Eight neutrons in the 0k17/2 shell with a schematic force: bounds on the lowest I = 1 level

Eight neutrons occupy one j = 17/2 orbit, a finite basis of 18 states. In MeV,
H = 3 n₀ + 3 n₂ + 2 n₆ + 2 n₈ − n₁₀ − 3 n₁₂ − n₁₄ + 2 n₁₆,
where n_J counts the pairs of angular momentum J = 0, 2, …, 16. Bound E, the lowest of the ten levels with total spin I = 1.

Bounds are rounded outwards (lower ones down, upper ones up), and the certificate's collected terms down. Gaps and percentages come from the printed numbers.

⟨H⟩ depends only on the mean n_J ≥ 0, so minimizing it under any conditions that every state obeys bounds E from below. There are 8·7/2 = 28 pairs, so E ≥ 28·(−3) = −84. Written as a sum over pairs, I² fixes X = 6 n₂ + 20 n₄ + 42 n₆ + 72 n₈ + 110 n₁₀ + 156 n₁₂ + 210 n₁₄ + 272 n₁₆ at I(I + 1) + 8·6·j(j + 1) = 2 + 3876 = 3878. These sum rules give −73.20, at n₄ = 245/68 and n₁₂ ≈ 24.40.

The square of the rank-k multipole operator (k = 2, …, 17) can't be negative. Recoupled into pairs, it is G_k = 8 + 2 Σ R_k(J) n_J ≥ 0, with R_k(J) = −18{17/2 17/2 J; 17/2 17/2 k} (a 6j symbol). With v particles unpaired (the seniority), the quasi-spin Casimir gives n₀ = (8 − v)(12 − v)/36. The levels divide into 4 with v = 6 and 6 with v = 8, so n₀ ≤ 1/3.

Of these 17 inequalities the minimum violates five. Each step imposes the violated one that raises the bound most. Only the closest runners-up are named, and bounds come from the unrounded minima.
1. G₂ = 8 + (6460 n₀ + 5749 n₂ + 4195 n₄ + 2050 n₆ − 290 n₈ − 2285 n₁₀ − 3251 n₁₂ − 2360 n₁₄ + 1360 n₁₆)/3230 is −11.9 there. Imposing G₂ ≥ 0 gives E ≥ −46.74, at n₄ ≈ 6.59, n₁₂ ≈ 17.91 and n₁₆ ≈ 3.50. In its place, G₆ (which was −11) would give −60.56, G₁₁ (which was −11) would give −63.78 and G₁₂ (which was −2.8) would give −66.15.
2. G₁₁ ≈ 8 − 2 n₀ + 0.9118 n₂ − 0.565 n₄ + 0.3878 n₆ − 0.3473 n₈ + 0.4639 n₁₀ − 0.6766 n₁₂ − 0.2446 n₁₄ − 0.0104 n₁₆ is −7.88 there. Imposing G₁₁ ≥ 0 gives E ≥ −34.75, at n₂ ≈ 5.58, n₄ ≈ 0.0861, n₁₂ ≈ 19.23 and n₁₆ ≈ 3.10. In its place, G₆ (which was −12) would give −41.52 and G₁₃ (which was −1.0) would give −45.36.
3. G₁₂ ≈ 8 + 2 n₀ − 1.0065 n₂ + 0.7724 n₄ − 0.6705 n₆ + 0.5802 n₈ − 0.3031 n₁₀ − 0.5584 n₁₂ − 0.0918 n₁₄ − 0.0025 n₁₆ is −8.30 there. Imposing G₁₂ ≥ 0 gives E ≥ −33.77, at n₂ ≈ 1.61, n₄ ≈ 3.70, n₁₀ ≈ 4.63, n₁₂ ≈ 14.02 and n₁₆ ≈ 4.04. In its place, G₆ (which was −3.7) would give −33.93.
4. G₆ ≈ 8 + 2 n₀ + 0.6347 n₂ − 0.7703 n₄ − 0.4437 n₆ + 0.6201 n₈ + 0.2212 n₁₀ − 0.6705 n₁₂ + 0.518 n₁₄ − 0.7248 n₁₆ is −5.13 there. Imposing G₆ ≥ 0 gives E ≥ −33.13, at n₂ ≈ 2.48, n₄ ≈ 3.54, n₁₀ ≈ 2.82, n₁₂ ≈ 12.45, n₁₄ ≈ 4.62 and n₁₆ ≈ 2.10.
Now all 17 hold. For a certificate, subtract the conditions with rounded multipliers, collect terms, and give all 28 pairs the lowest coefficient:
H ≥ H − 1.803 G₂ − 1.601 G₁₁ − 0.1402 G₁₂ − 0.1229 G₆ − 0.0111 (X − 3878)
≥ 13.7090 + 2.0698 n₀ − 1.6724 n₂ − 1.6728 n₄ − 0.0829 n₆ + 1.7611 n₈ − 1.6729 n₁₀ − 1.6731 n₁₂ − 1.6728 n₁₄ − 1.6723 n₁₆
≥ 13.7090 − 28·1.6731 ≥ −33.14. The unrounded certificate, which isn't printed, proves the stronger −33.13.
Leaving out one group at a time, the linear program falls to −57.30 without the even-rank G_k and to −41.52 without the odd-rank G_k, and can spare seniority.

Trial states in this sector bound E from above. One of greatest G₂, with n_J ≈ 0.06, 1.69, 2.25, 3.28, 3.10, 3.82, 3.95, 4.06, 5.78, gives E ≤ 9.85. The best I = 1 vector in 1,502 determinants (0.7 s), with n_J ≈ 0.15, 0.87, 2.20, 2.68, 2.97, 3.89, 6.04, 5.99, 3.21, gives E ≤ −7.22. The best vector's excess of 25.92 MeV over −33.14 comes from the certificate's terms (multiplier times value in the unrounded state), led by 3.4342·2.97 for n₈ (39%), 1.601·3.48 for G₁₁ (21%), 1.5902·2.68 for n₆ (16%), 1.803·2.27 for G₂ (16%) and 0.1229·5.38 for G₆ (3%).

For O of the form a†a†a† (T1) or a†a†a (T2), the three-body terms of O†O + OO† ≥ 0 cancel, which leaves 46 matrix conditions on the n_J, of size ≤ 9. Step 4 violates 31, above all T2 at rank 11/2. That one implies 123 n₀ − 14 n₂ − 8 n₄ − 2 n₆ + 92 n₈ + 44 n₁₀ − 33 n₁₂ + 23 n₁₄ − 23 n₁₆ ≥ 0, where step 4 has −292, and this cut alone gives −32.04. With all 46, a minimum (uncertified) has n_J ≈ 0.11, 1.66, 3.12, 0.98, 1.26, 4.49, 8.07, 5.44, 2.86.
conditions | E ≥ | gap | time
sum rules | −73.20 | 617% | <1 ms
linear program | −33.13 | 242% | 2 ms
+ T1 | −21.19 | 131% | 40 ms
+ T2 | −18.61 | 106% | 0.1 s
Gaps to the upper bound are shares of the 10.70 MeV of binding below 3.48, the mean energy of all states. So −18.61 ≤ E ≤ −7.22 MeV, with the lower bound from the T2 row, whose own certificate isn't printed.

Nearby spins have these numbers of levels, two lower bounds and upper bound.
I | levels | linear program | + T1, T2 | E ≤
0 | 12 | −33.16 | −18.44 | −12.53
1 | 10 | −33.13 | −18.61 | −7.22
2 | 32 | −33.09 | −18.84 | −11.08
3 | 30 | −33.02 | −19.04 | −10.25
4 | 51 | −32.93 | −19.07 | −11.72
5 | 48 | −32.82 | −19.01 | −12.54
6 | 66 | −32.68 | −18.92 | −12.03
7 | 61 | −32.52 | −18.81 | −10.68
A further trial vector, of unrestricted spin, puts the ground state at or below −12.81. Run on all 40 possible spins, listed or not, the linear program leaves I ≤ 38 for it, the least bound among the rest being −10.63 at I = 40. Adding T1 and T2 leaves I ≤ 24, the least bound among the rest being −12.62 at I = 25.